The second Pᵉ level of four bosons on a centre of charge 8, from its neighbours in Z

Four identical spinless bosons of unit mass and charge −1 move around a fixed charge Z = 8. In the continuum and in atomic units, H = Σᵢ(pᵢ²/2 − 8/rᵢ) + Σᵢ<ⱼ 1/rᵢⱼ. The sector Pᵉ has L = 1 and even parity, with multiplets at E₁ ≤ E₂ ≤ …. Separate calculations give lower bounds on Y = E₁ + E₂ for two other values of the attracting charge Z, and for each two orthonormal trial states whose sums have kinetic energy at most T, ⟨Σ1/rᵢ⟩ at least A and repulsion at most B:
Z | Y ≥ | T | A | B
6 | −69.6477 | 69.6268 | 25.2756 | 12.4008
10 | −208.1206 | 208.1022 | 43.9637 | 23.4335
For Z = 8 it's also known that −65.1594 ≤ E₁ ≤ −65.0731.
What do these prove about E₂ at Z = 8, with no new integrals?

Bounds are rounded outwards (lower ones down, upper ones up), with square roots rounded up and Y/Z² down. Gaps come from the printed bounds.

E₂ isn't a minimum over states, but by Ky Fan's principle Y is a minimum over orthonormal pairs (in one component of each multiplet), so each row gives an upper bound T − 8A + B. Shrinking all lengths by s makes that s²T − s(8A − B), whose least value is −(8A − B)²/(4T).
From Z = 6: 8A − B = 189.8040, so Y ≤ −120.1772 as it stands, and Y ≤ −129.3523 at s ≈ 1.3630.
From Z = 10: 8A − B = 328.2761, so Y ≤ −120.1739 as it stands, and Y ≤ −129.4618 at s ≈ 0.7887.

Without repulsion the sector begins with 1s²2p3p at −75.5556; 1s²2p4p at −74, so Y ≥ −(673/288)Z² ≥ −149.5556. Gaps below are measured from −129.4618, relative to the 20.0938 between these two.

1. In lengths 1/Z, H/Z² has a unit attracting charge and a positive repulsion of strength 1/Z. So Y/Z² can only rise as Z falls, and Y ≥ (4/5)² × (−208.1206) ≥ −133.1972, a gap of 19%.
2. A minimum of linear functions of Z is concave, and lies above its chords. As 8 = (1/2)·6 + (1/2)·10, Y ≥ (1/2)(−69.6477) + (1/2)(−208.1206) ≥ −138.8842, a gap of 47%. Even −(673/288)Z² alone would lose (673/288) × 2 × 2 = 9.35 to this chord, against the 9.42 lost here.
3. Likewise Y/Z² is concave in 1/Z. As 1/8 = (3/8)/6 + (5/8)/10, Y ≥ 64[(3/8)(−1.9346584) + (5/8)(−2.0812060)] ≥ −129.6801, a gap of 1.1%.
4. By the dilation above, √(−Y) is a maximum of the linear functions (ZA − B)/(2√T), so it's convex in Z. Then √(−Y) ≤ (1/2) × 8.345520 + (1/2) × 14.426386, and Y ≥ −129.6400, a gap of 0.89%.
5. Its slope never exceeds the limit √(673/288), so Z = 6 alone gives √(−Y) ≤ 8.345520 + 2 × 1.528662, and Y ≥ −130.0249, a gap of 2.8%.

Thus −129.6400 ≤ Y ≤ −129.4618, by step 4. Subtracting the opposite bounds on E₁ gives −64.5669 ≤ E₂ ≤ −64.3024, and E₂ − E₁ ≥ 0.5062. Uncertified, an interpolation of separate variational energies at Z = 4, 6, 10 and 18 gives Y ≈ −129.5201, and step 4 with those energies as inputs gives −129.6183. So of the gap of 0.1782, about 0.0583 is in the borrowed trial states, 0.0982 in the chord and 0.0217 in the given lower bounds.